Bose–Hubbard model on the dimerized chain at filling 2

Each site of the infinite dimerized chain (odd and even bonds alternate) holds any number of bosons, n = b†b. A site has 1 odd bond and 1 even bond.
H = −Σ_odd K_ij − 2 Σ_even K_ij + Σ u_i, with K_ij = b_i†b_j + h.c. and u = 6n(n − 1).
Bound e, the lowest energy per site at mean density ⟨n⟩ = 2.

Bounds and percentage ranges are rounded outwards (lower ends down, upper ends up). Gaps and other percentages come from the printed numbers.

Anderson's bound writes H as a sum of overlapping cluster Hamiltonians h, each at least its lowest level. A chemical potential handles the density: replacing u by v = u − 13n shifts e by −26. Each h conserves N = Σ n, so small N can be diagonalized (levels at or near the minimum are rounded down, to certified floors). For the tail of large N, h is bounded by a sum of one-site floors, since ±K_ij ≤ n_i + n_j.
An odd bond has h = −K₁₂ + (1/3)(v₁ + v₂). On |2, 2⟩, |3, 1⟩, |4, 0⟩ (symmetrized) it is [−28/3, −2√3, 0; −2√3, −16/3, −2; 0, −2, 20/3]. For N = 0…4 the lowest levels are 0, −5.333, −9.495, −11.292, −11.3899. For whole n the floor is 2n² − (22/3)n ≥ 3n − 13 on each end, so h ≥ 3N − 26, which is at least −11 from N = 5 on.
An even bond has 2 times the h of an odd bond.
So e ≥ 26 + 1/2 × (−11.3899) + 1/2 × (−22.7798) ≥ 8.915.

Trial states bound e from above. The best Gutzwiller product of one-site states that was found has probabilities P(0), P(1), … ≈ 0.003, 0.174, 0.650, 0.165, 0.008, <0.001, … with |⟨b⟩| = 1.14. From its unrounded amplitudes, on-site energy 14.296 and hopping −3.891 give e ≤ 10.405. Products of clusters of 2 sites, holding all the even bonds, give 10.034. Matrix-product states of bond dimension 2, 4, 8 and 12 give 9.986, 9.827, 9.797 and 9.796.

In the table, a cluster's bonds first have equal weights within a class, each with its share of its ends. Then each u, n and bond gets its own weight. The chemical potential is optimized for every entry. Sectors up to the listed N are certified one by one, on symmetric states, which hold the lowest level by Perron–Frobenius. A star is all the bonds at one site. An asterisk means that the tail's floor is reached, so a higher N could do better. Gaps from the reweighted bounds to 9.796 are relative to T = 3.94, the size of the hopping energy in the matrix-product state.
clusters | sites | N ≤ | states in the largest sector | e ≥ (equal) | e ≥ (reweighted) | gap | seconds
bonds | 2, 2 | 24 | 13 | 8.915 | 8.915 | 22% | 0.1
stars | 3 | 19 | 210 | 9.387 | 9.463 | 8.5% | 0.8
4 consecutive sites | 4, 4 | 14 | 344 | 9.520 | 9.601 | 4.9% | 1
5 consecutive sites | 5 | 30 | 46376 | 9.590 | 9.686 | 2.8% | 120
6 consecutive sites | 6, 6 | 21 | 32890 | 9.630 | 9.716* | 2.0% | 53

For the 6 consecutive sites, leaving the weights of n, of u or of the bonds unoptimized gives 9.652, 9.642 or 9.652. With all weights free, also making equivalent sites agree on every P(n) up to n = 5 is inconclusive, as that search ended with a weaker bound. Thus 9.716 ≤ e ≤ 9.796, and the Gutzwiller bound is too high by 15% to 18% of T.

With the hopping scaled by s, using reweighted 4 consecutive sites:
s | e ≥ | Gutzwiller e ≤ | its largest |⟨b⟩|
1/4 | 11.842 | 12.000 | 0
1/2 | 11.361 | 11.922 | 0.71
3/4 | 10.585 | 11.300 | 1.03
5/4 | 8.492 | 9.379 | 1.20
3/2 | 7.306 | 8.271 | 1.23
2 | 4.793 | 5.903 | 1.28
As e is concave in s, the true hopping energy at s = 1 is at least (7.306 − 9.796)/0.5 = −4.98 and at most (9.796 − 10.585)/0.25 = −3.156.